Delsarte–Yudin bounds for 38 pure states on ℂP² with the flat-topped repulsion exp(−(r/0.6)⁴)

N = 38 pure states of a system with 3 levels act as classical particles. Unit vectors x and y have the distance r = √(1 − |⟨x,y⟩|²). The energy E sums exp(−(r/0.6)⁴) over all 703 pairs, and E₀ is its minimum. Particles may coincide.

Bounds are rounded outwards (lower ones down, upper ones up). Gaps and the slack on the trial come from the printed bounds, and shares of the slack are rounded so that they add up.

Write exp(−(r/0.6)⁴) as f(t), with t = |⟨x,y⟩|². The zonal polynomials of ℂP² are P₁ = (3t − 1)/2, P₂ = (10t² − 8t + 1)/3, P₃ = (35t³ − 45t² + 15t − 1)/4, P₄ = (126t⁴ − 224t³ + 126t² − 24t + 1)/5, P₅ = (462t⁵ − 1050t⁴ + 840t³ − 280t² + 35t − 1)/6, … By the addition theorem, each structure factor S_k = 1 + (1/19) Σ_pairs P_k(t) is a sum of squares. For h = Σ c_k P_k,
E = 722 c₀ − 19 h(1) + Σ_pairs (f − h) + 19 Σ_(k≥1) c_k S_k,
so E₀ ≥ 722 c₀ − 19 h(1) if h ≤ f and c₁, c₂, … ≥ 0. Numerically f = 0.130 + 0.541 P₁ + 0.544 P₂ + 0.0726 P₃ − 0.200 P₄ − 0.119 P₅ + 0.00272 P₆ + … The negative P₄ term rules out h = f.

Linear programs find h, and interval arithmetic proves h ≤ f. The dual optimum (uncertified) gives a particle w partners at each contact point t, and its first negative S_k shows the least degree worth trying next.
degree | t (w) with w ≥ 0.01 | f(t) | lower bound | next S_k ≤ −0.002 (k ≤ 20) | seconds
1 | 0.315 (37) | 0.027 | 18.8 | S₂ = −5.5 | 0.03
2 | 0 (11.5), 0.457 (25.5) | 0.0004, 0.103 | 49.99 | S₃ = −3.2 | 0.04
3 | 0 (9.5), 0.4 (26.4), 1 (1.1) | 0.0004, 0.062, 1 | 52.36 | S₅ = −0.30 | 0.04
5 | 0.006 (9.8), 0.403 (26.1), 1 (1.1) | 0.0005, 0.064, 1 | 52.55 | – | 0.04

The best of 300 descents puts the particles on 18 sites, to within r = 0.02: 2 sites holding 3 and 16 sites holding 2. Between sites t runs from 2×10⁻⁵ to 0.486. Its S_k start 0.013, 0.028, 0.49, 5.6, 0.35, 2.2. Its verified energy gives 52.55 ≤ E₀ ≤ 54.86. Random positions average 91.07, so the correlation energy (the amount that the upper bound saves) is 36.21. Relative to the correlation energy, the gap is 100% at degree 1, 13% at 2, 6.9% at 3 and 6.4% at 5.

A short certificate is exactly
h = 0.0987 + 0.431 P₁ + 0.402 P₂ + 0.068 P₃,
with h ≤ f proved on 11 subintervals. It has h(1) = 0.9997 against f(1) = 1, so E₀ ≥ 52.26. Its slack on the trial is 2.60. From unrounded values, the S_k supply 36.8% of that, including S₁ (4.2%), S₂ (8.3%) and S₃ (24.3%). The table shares out the rest, assigning the trial's pairs to the nearest local minimum of f − h.
t | P₁, P₂, P₃ | f | h | pairs | share of slack
0 | −0.5, 0.333, −0.25 | 0.0004 | 0.0002 | 180 | 14.5%
0.4 | 0.1, −0.2, 0.01 | 0.0622 | 0.0621 | 501 | 48.5%
1 | 1, 1, 1 | 1.0000 | 0.9997 | 22 | 0.2%

The same h gives E₀ ≥ 0.04935N² − 0.49985N for every N.
N | lower | trial's sites × occupancy | upper
36 | 45.96 | 18×2 | 48.10
37 | 49.06 | 1×3 + 17×2 | 51.45
38 | 52.26 | 2×3 + 16×2 | 54.86
39 | 55.56 | 3×3 + 15×2 | 58.36
40 | 58.96 | 4×3 + 14×2 | 61.95

Must particles come close? If all pairs have r ≥ r₀, h ≤ f is only needed there, and degree 20 gives E ≥ 52.72 for r₀ = 0.05, E ≥ 53.22 for r₀ = 0.1 and E ≥ 55.16 for r₀ = 0.2. The last exceeds the upper bound, so every ground state has a pair with r < 0.2.